The order of the low levels of BLi⁶⁺ at R = 0.4 bohr

Two electrons move in the continuum around fixed nuclei: B and Li are a distance R apart, where R = 0.4. In atomic units Ĥ = h₁ + h₂ + 1/r₁₂, with h = −∇²/2 − 5/r_B − 3/r_Li. Energies omit the nuclear repulsion, 15/0.4 = 37.5. The point group is C∞v, of whose rotations about the z axis only multiples of 45° are used to sort the states. Levels are numbered 1¹Σ⁺, 2¹Σ⁺, … in each sector. How much of their order can be proved?

Bounds are rounded outwards (lower ones down, upper ones up). Gaps come from the printed numbers.

The states of h below −1.62 are counted by the eigenvalues above 1 of its Birman–Schwinger kernel. Expanding that in 1300 Sturmians, with a bound on the rest, shows that eigenvalue number 31 is at most 0.92, so there are only 30: 10×σ + 6×π + 3×δ + φ. Gaussian orbitals |i⟩ approximate those, and 3×π + 3×σ + δ more allow for correlation. Bounds on their residuals prove h ≥ Σ eᵢ|i⟩⟨i| − 1.62(1 − P), where P projects on all 41. These are the main ones used below, with their radius about the centre of charge, their mean inverse distance from each kind of centre (which shows where they sit) and their e:

orbital | √⟨r²⟩ | ⟨1/r_B⟩ | ⟨1/r_Li⟩ | e
1σ | 0.330 | 4.94 | 3.04 | −20.438
2σ | 0.577 | 2.47 | 3.04 | −9.822
1π | 0.766 | 1.70 | 1.60 | −7.207
3σ | 1.02 | 1.51 | 1.22 | −6.271
4σ | 1.5 | 0.98 | 1.09 | −3.970
5σ | 1.3 | 0.95 | 0.96 | −3.679
2π | 1.4 | 0.91 | 0.91 | −3.602
1δ | 1.4 | 0.85 | 0.84 | −3.460
3π | 1.8 | 0.80 | 0.77 | −3.320
6σ | 2.1 | 0.73 | 0.64 | −3.011

Without repulsion a configuration has its bare energy, the sum of its e. A state with an electron outside P is only known to lie above −20.438 − 1.62 = −22.058, a ceiling on every bound from these orbitals. Bazley's projection restores part of the repulsion: by Cauchy–Schwarz, 1/r₁₂ is at least the operator that is (Q r₁₂ Q)⁻¹ on a set Q of configurations and 0 elsewhere, so that replacement lowers every level. Here Q holds all 1681 products, and the true Ĥ in the same space gives upper bounds (25 s). Each gap is relative to the level's distance below the one-electron ion at −20.435.

level | leading configuration (uncertified) | its bare energy | lower | upper | gap
1¹Σ⁺ | (1σ)² 99% | −20.438 − 20.438 = −40.876 | −37.991 | −37.763 | 1.3%
1³Σ⁺ | 1σ 2σ over 99% | −20.438 − 9.822 = −30.260 | −28.613 | −28.576 | 0.45%
2¹Σ⁺ | 1σ 2σ 98% | −20.438 − 9.822 = −30.260 | −28.041 | −27.855 | 2.5%
1³Π | 1σ 1π 99% | −20.438 − 7.207 = −27.645 | −26.227 | −26.204 | 0.40%
1¹Π | 1σ 1π 97% | −20.438 − 7.207 = −27.645 | −26.024 | −25.961 | 1.1%
2³Σ⁺ | 1σ 3σ 99% | −20.438 − 6.271 = −26.709 | −25.587 | −25.566 | 0.41%
3¹Σ⁺ | 1σ 3σ 97% | −20.438 − 6.271 = −26.709 | −25.432 | −25.358 | 1.5%
3³Σ⁺ | 1σ 4σ 97% | −20.438 − 3.970 = −24.408 | −23.616 | −23.586 | 0.95%
4¹Σ⁺ | 1σ 4σ 94% | −20.438 − 3.970 = −24.408 | −23.540 | −23.467 | 2.4%
4³Σ⁺ | 1σ 5σ 96% | −20.438 − 3.679 = −24.117 | −23.273 | −23.233 | 1.4%
5¹Σ⁺ | 1σ 5σ 96% | −20.438 − 3.679 = −24.117 | −23.264 | −23.219 | 1.6%
2³Π | 1σ 2π 97% | −20.438 − 3.602 = −24.040 | −23.219 | −23.188 | 1.1%
2¹Π | 1σ 2π 96% | −20.438 − 3.602 = −24.040 | −23.213 | −23.178 | 1.3%
1³Δ | 1σ 1δ 97% | −20.438 − 3.460 = −23.898 | −23.118 | −23.091 | 1.0%
1¹Δ | 1σ 1δ 97% | −20.438 − 3.460 = −23.898 | −23.115 | −23.086 | 1.1%
3³Π | 1σ 3π 96% | −20.438 − 3.320 = −23.758 | −23.057 | −23.041 | 0.61%
3¹Π | 1σ 3π 93% | −20.438 − 3.320 = −23.758 | −23.009 | −22.977 | 1.3%
5³Σ⁺ | 1σ 6σ 96% | −20.438 − 3.011 = −23.449 | −22.855 | −22.831 | 1.0%

The same calculation puts every other level at −22.812 or above, so exactly 5·1 + 4·2 + 5·3 + 4·6 = 52 states lie lower, counting each level's spin and spatial degeneracy. The proved order is 1¹Σ⁺ < 1³Σ⁺ < 2¹Σ⁺ < 1³Π < 1¹Π < 2³Σ⁺ < 3¹Σ⁺ < 3³Σ⁺ < 4¹Σ⁺ < {4³Σ⁺, 5¹Σ⁺, 2³Π, 2¹Π} < {1³Δ, 1¹Δ} < 3³Π < 3¹Π < 5³Σ⁺, with chains of overlapping enclosures in braces. Within braces, 4³Σ⁺ lies below 2³Π and 2¹Π; 5¹Σ⁺ lies below 2¹Π.

Separate Temple–Lehmann bounds with correlated Gaussians narrow 1¹Σ⁺ to [−37.7736588, −37.7736399], 1³Σ⁺ to [−28.579987, −28.579745], 2¹Σ⁺ to [−27.87323, −27.87289], 1³Π to [−26.207388, −26.206907] and 3¹Σ⁺ to [−25.37204, −25.37154].

Where one configuration makes up at least half of both a triplet and a singlet of the same symmetry, the best of these enclosures test Hund's rule. The means are those of the pure configuration in each spin:

configuration | levels | ⟨r₁₂⟩ | ⟨1/r₁₂⟩ | singlet − triplet | lower level
1σ 2σ | 1³Σ⁺, 2¹Σ⁺ | 0.685, 0.550 | 1.71, 2.54 | [0.706515, 0.707097] | triplet
1σ 1π | 1³Π, 1¹Π | 0.801, 0.730 | 1.48, 1.80 | [0.182907, 0.246388] | triplet
1σ 3σ | 2³Σ⁺, 3¹Σ⁺ | 0.999, 0.979 | 1.17, 1.42 | [0.19396, 0.21546] | triplet
1σ 4σ | 3³Σ⁺, 4¹Σ⁺ | 1.46, 1.45 | 0.844, 0.964 | [0.046, 0.149] | triplet
1σ 5σ | 4³Σ⁺, 5¹Σ⁺ | 1.29, 1.29 | 0.924, 0.951 | [−0.031, 0.054] | undecided
1σ 2π | 2³Π, 2¹Π | 1.33, 1.33 | 0.892, 0.911 | [−0.025, 0.041] | undecided
1σ 1δ | 1³Δ, 1¹Δ | 1.39, 1.39 | 0.843, 0.853 | [−0.024, 0.032] | undecided
1σ 3π | 3³Π, 3¹Π | 1.71, 1.70 | 0.742, 0.819 | [0.032, 0.080] | triplet